Lower bounds from spin-reflection positivity for an acyclic C₁₀H₁₂ non-Kekulé diradical in the Hubbard model

The molecule is C₁₀H₁₂, with the SMILES [CH2]C=C(C=C)C([CH2])=CC=C. Its 10 carbons, numbered in that order, have one π orbital each, and the nine bonds are 1–2–3–4–5, 6–7, 8–9–10, 3–6 and 6–8. The Hamiltonian is H = −t Σ hᵢⱼ + U Σ nᵢ↑nᵢ↓, where hᵢⱼ = Σσ (c†ᵢσ cⱼσ + h.c.) hops along a bond. Here t = 1 and U = 1, so energies are in units of t.

E(M) is the lowest energy of this finite lattice model with 10 π electrons and Sᶻ = M, that is, with total spin at least M. We certify these energies and the spin gap.

Bounds are rounded outwards (lower ones down, upper ones up), unless marked ≈. Differences and percentages come from the printed numbers, and errors marked < are rounded up.

Atoms 1, 3, 5, 7, 8 and 10 form one sublattice, against four in the other, and we start from half the difference, M = 1. Exchange particles and holes for the down spins, with a sign on one sublattice. A state becomes a 210×210 matrix W, indexed by the occupations a of six up electrons and b of six down holes. H acts as L(W) = TW + WT + D∘W, where T is the spinless hopping, ∘ multiplies entries, and D(a, b) = 6 − a·b. The cross term is minus a Gram matrix.

Replacing a Hermitian W by |W| can't raise that term and changes no other, so some lowest state has W₀ ⪰ 0 (Lieb). If W ≻ 0 and L(W) ⪰ eW, then E(1) tr(W₀W) = tr(W₀L(W)) ≥ e tr(W₀W). This matrix form of Barta's bound needs only 210×210 factorizations for 44,100 amplitudes. The Hückel levels are ±2.149, ±1.543, ±1 (twice) and 0 (twice). W = 1 has L(W) = 2T, so the lowest six give e ≈ 2×(−5.692) = −11.384. The best determinant found gives −9.09085 and a converged Lanczos vector −9.25791. Errors below are measured from the latter, as shares of the correlation energy between the two, 0.16706.

The matrix exp(−βT) is a projected spin-density-wave state, and multiplying its entries by exp(−gD), a Gutzwiller factor, keeps it positive. With tr W² = 1 and δ = 10⁻⁷ added to the diagonal, the largest e and the Rayleigh quotient bracket E(1) (a dash is below −100):

β | g = 0 | g = 0.05 | g = 0.1 | g = 0.2 | g = 0.3
0.3 | [−10.22, −4.8] | [−10.26, −4.6] | [−10.3, −4.4] | [−10.4, −4.1] | [−10.5, −3.8]
0.5 | [−9.83, −6.7] | [−9.87, −6.5] | [−9.91, −6.3] | [−10.00, −6.0] | [−10.08, −5.6]
0.7 | [−9.61, −7.7] | [−9.63, −7.6] | [−9.67, −7.5] | [−9.76, −7.2] | [−9.84, −6.9]
1.5 | [–, −8.94] | [−30, −8.97] | [−14.2, −8.97] | [−9.40, −8.92] | [−9.47, −8.79]
3 | [–, −9.08] | [−51, −9.15] | [−25, −9.199] | [−15.0, −9.235] | [−13.9, −9.187]
10 | [–, −9.05] | [–, −9.13] | [–, −9.186] | [−77, −9.231] | [−67, −9.195]

The best lower bound here, at β = 1.5 and g = 0.2, errs by 85%, and the best upper bound, at β = 3 and g = 0.2, by 14%. The latter state's own lower bound is worse than that of W = 1. Lanczos vectors grown from W = 1 needn't be positive, so δ is tuned for their lower bounds.

steps | least eigenvalue of W | δ | E(1) ≥ | error | E(1) ≤ | error
4 | −0.05 | 0.1 | −10.00 | 444% | −7.385 | >1000%
8 | −0.02 | 0.1 | −9.49 | 139% | −9.130 | 77%
12 | −0.003 | 0.03 | −9.38 | 73% | −9.2565 | 0.84%
16 | −2×10⁻⁴ | 0.003 | −9.38 | 73% | −9.25788 | 0.018%
24 | −10⁻⁶ | 10⁻⁴ | −9.2590 | 0.65% | −9.25791 | <0.006%

After 64 Lanczos steps, W's eigenvalues begin 0.978, 0.103, 0.094, 0.092 and 0.074, and four of the 210 are below 10⁻⁷. With δ = 10⁻⁷ it proves −9.25793 ≤ E(1) ≤ −9.25791, in 0.3 s. Other sectors go the same way.

M | size of W | free electrons | E(M) ≥ | E(M) ≤ | E(M) − E(M − 1)
0 | 252 | −11.384 | −9.2580 | −9.2579 | –
1 | 210 | −11.384 | −9.2580 | −9.2579 | [−0.0001, 0.0001]
2 | 120 | −9.384 | −7.6421 | −7.6420 | [1.6158, 1.6160]
3 | 45 | −7.384 | −6.0118 | −6.0117 | [1.6302, 1.6304]
4 | 10 | −4.298 | −3.5322 | −3.5321 | [2.4795, 2.4797]
5 | 1 | 0.000 | 0.0000 | 0.0000 | [3.5321, 3.5322]

So E(1) belongs to a triplet, no state lies more than 0.0001 below it, and the lowest state of higher spin is 1.6158 to 1.6160 above it, against 2.000 for free electrons.